The first gap of a non-separable two-dimensional optical lattice, without searching the zone

An atom in the infinite continuum has H = −(∂x² + ∂y²) + V, of period 2π in each coordinate, with

V = −C₁ − C₂ − 0.2 C₃ − 0.3 C₄
C₁ = cos x
C₂ = cos y
C₃ = cos x cos 2y
C₄ = cos 2x cos 2y

All quantities are dimensionless, and Eₙ(k) is the nth Bloch level. Bound Δ = min E₂(k) − max E₁(k).

Bounds are rounded outwards (lower ones down, upper ones up). Percentages and bounds on Δ come from the printed numbers.

First compare with separable potentials. For factors in [−1, 1], a product falls short of 1 by at most the sum of their shortfalls, and is at most the mean of their squares. Both bounds are exact at the origin:

−1 + cos x + cos 2y ≤ C₃ ≤ 1/2 + (1/4) cos 2x + (1/4) cos 4y
−1 + cos 2x + cos 2y ≤ C₄ ≤ 1/2 + (1/4) cos 4x + (1/4) cos 4y
V ≥ V₋ = −0.25 − cos x − 0.05 cos 2x − 0.075 cos 4x − cos y − 0.125 cos 4y
V ≤ V₊ = 0.5 − 1.2 cos x − 0.3 cos 2x − cos y − 0.5 cos 2y

Their bands are sums of one-dimensional bands, whose edges are periodic or antiperiodic levels. Leaving out the constants:

axis | V₋: band 1 starts above | V₋: band 2 starts above | V₊: band 1 ends below
x | −0.389 | 0.607 | −0.564
y | −0.380 | 0.595 | −0.479

So E₁ ≤ 0.5 − 0.564 − 0.479 = −0.543 and, exciting along y, E₂ ≥ −0.25 − 0.389 + 0.595 = −0.044. That proves Δ ≥ 0.499.

Next put walls at x, y = ±π. Every Bloch state is allowed by free (Neumann) walls, and every state within hard (Dirichlet) walls obeys any Bloch condition. So at all k, E₂ is at least the second free level N₂, and E₁ at most the first hard level D₁. The box's states separate by parity. Term by term, V ≥ v = −(1×1 + 1×1 + 0.2×1 + 0.3×1) = −2.5.

The factor cosⁿ(x/2) vanishes on the walls, and has ⟨−∂x²⟩ = n²/(8n − 4) and ⟨cos hx⟩ = n!²/[(n − h)!(n + h)!]. The product with n = 2 and 2 has kinetic energy 1/3 + 1/3, and ⟨C₁⟩ = 2/3, ⟨C₂⟩ = 2/3, ⟨C₃⟩ = 1/9 and ⟨C₄⟩ = 1/36. So D₁ ≤ −0.697, which with the bound from V₋ gives Δ ≥ 0.653.

N₂ is the least of the second all-even free level and the other parities' lowest ones. To see how one is bounded, take the lowest that is odd only in x.

function | kinetic energy t | mean square
f₁ = sin(x/2) | 0.25 | 1/2
f₂ = sin(x/2) cos y | 1.25 | 1/4
f₃ = sin(3x/2) | 2.25 | 1/2
f₄ = sin(3x/2) cos y | 3.25 | 1/4
f₅ = sin(x/2) cos 2y | 4.25 | 1/4
f₆ = sin(3x/2) cos 2y | 6.25 | 1/4
f₇ = sin(5x/2) cos y | 7.25 | 1/4
f₈ = sin(x/2) cos 3y | 9.25 | 1/4
f₉ = sin(5x/2) cos 2y | 10.25 | 1/4
f₁₀ = sin(3x/2) cos 3y | 11.25 | 1/4
f₁₁ = sin(5x/2) cos 3y | 15.25 | 1/4

C₁f₁ = −(1/2) f₁ + (1/2) f₃
C₂f₁ = f₂
C₃f₁ = −(1/2) f₅ + (1/2) f₆
C₄f₁ = −(1/2) f₆ + (1/2) f₉
Vf₁ = 0.5 f₁ − f₂ − 0.5 f₃ + 0.1 f₅ + 0.05 f₆ − 0.15 f₉
C₁f₂ = −(1/2) f₂ + (1/2) f₄
C₂f₂ = (1/2) f₁ + (1/2) f₅
C₃f₂ = −(1/4) f₂ + (1/4) f₄ − (1/4) f₈ + (1/4) f₁₀
C₄f₂ = −(1/4) f₄ + (1/4) f₇ − (1/4) f₁₀ + (1/4) f₁₁
Vf₂ = −0.5 f₁ + 0.55 f₂ − 0.475 f₄ − 0.5 f₅ − 0.075 f₇ + 0.05 f₈ + 0.025 f₁₀ − 0.075 f₁₁

Orthogonal to f₁ and f₂, H ≥ t + v ≥ 2.25 − 2.5 = −0.25. So E = −0.5 is a lower bound if the Schur complement of H − E on f₁ and f₂ is nonnegative. Each other function lowers that by at most the product of its couplings over t + v − E, which leaves 1/2 × [[a, b], [b, c]], with
a = 1.25 − 0.25/0.25 − 0.005/2.25 − 0.00125/4.25 − 0.01125/8.25 ≥ 0.246
c = 1.15 − 0.1128125/1.25 − 0.125/2.25 − 0.0028125/5.25 − 0.00125/7.25 − 0.0003125/9.25 − 0.0028125/13.25 ≥ 1.003
|b| = |−0.5 + 0.025/2.25| ≤ 0.489
As a > 0 and ac ≥ b², this level is at least −0.5. That is no better than the −0.044 from V₋.

In large bases of sines and cosines, Ritz's method and a Schur complement, with V ≥ −2.5 on the omitted functions, give:

walls | first function | its energy | lowest level | second level
free | 1 | 0 | [−0.799, −0.798] | [0.830, 0.831]
free | sin(y/2) | 0.75 | [0.251, 0.252] | –
free | sin(x/2) | 0.75 | [0.23270, 0.23271] | –
free | sin(x/2) sin(y/2) | 1.5 | [1.157, 1.158] | –
hard | cos(x/2) cos(y/2) | −0.5 | [−0.74552, −0.74551] | –

So N₂ ≥ 0.23270, from the sin(x/2) level, D₁ ≤ −0.74551, and Δ ≥ 0.97821. Conversely, E₂ ≤ 0.23271 at k = (1/2, 0) and E₁ ≥ −0.74552 at (1/2, 1/2), so Δ ≤ 0.97823. Reflected in the walls, a box's states are Bloch states, and here the walls lose nothing within the precision. Smaller bases, with at least one function for each level, fall short of that upper bound on Δ as follows.

kinetic energy up to | free functions | N₂ ≥ | D₁ ≤ | Δ ≥ | relative shortfall | time
1 | 6 | −1.50 | −0.49 | −1.01 | 203% | 16 ms
2.5 | 13 | 0.00 | −0.71 | 0.71 | 27% | 34 ms
5 | 22 | 0.229 | −0.732 | 0.961 | 1.8% | 16 ms
10 | 39 | 0.2322 | −0.7444 | 0.9766 | 0.17% | 23 ms
20 | 71 | 0.23270 | −0.74551 | 0.97821 | 0.0020% | 25 ms

Moving one pair of walls to 0 and 2π gives N₂ ≥ −0.772 and D₁ ≤ 0.267 for x; N₂ ≥ −0.773 and D₁ ≤ 0.287 for y. Each of these fails to separate the bands.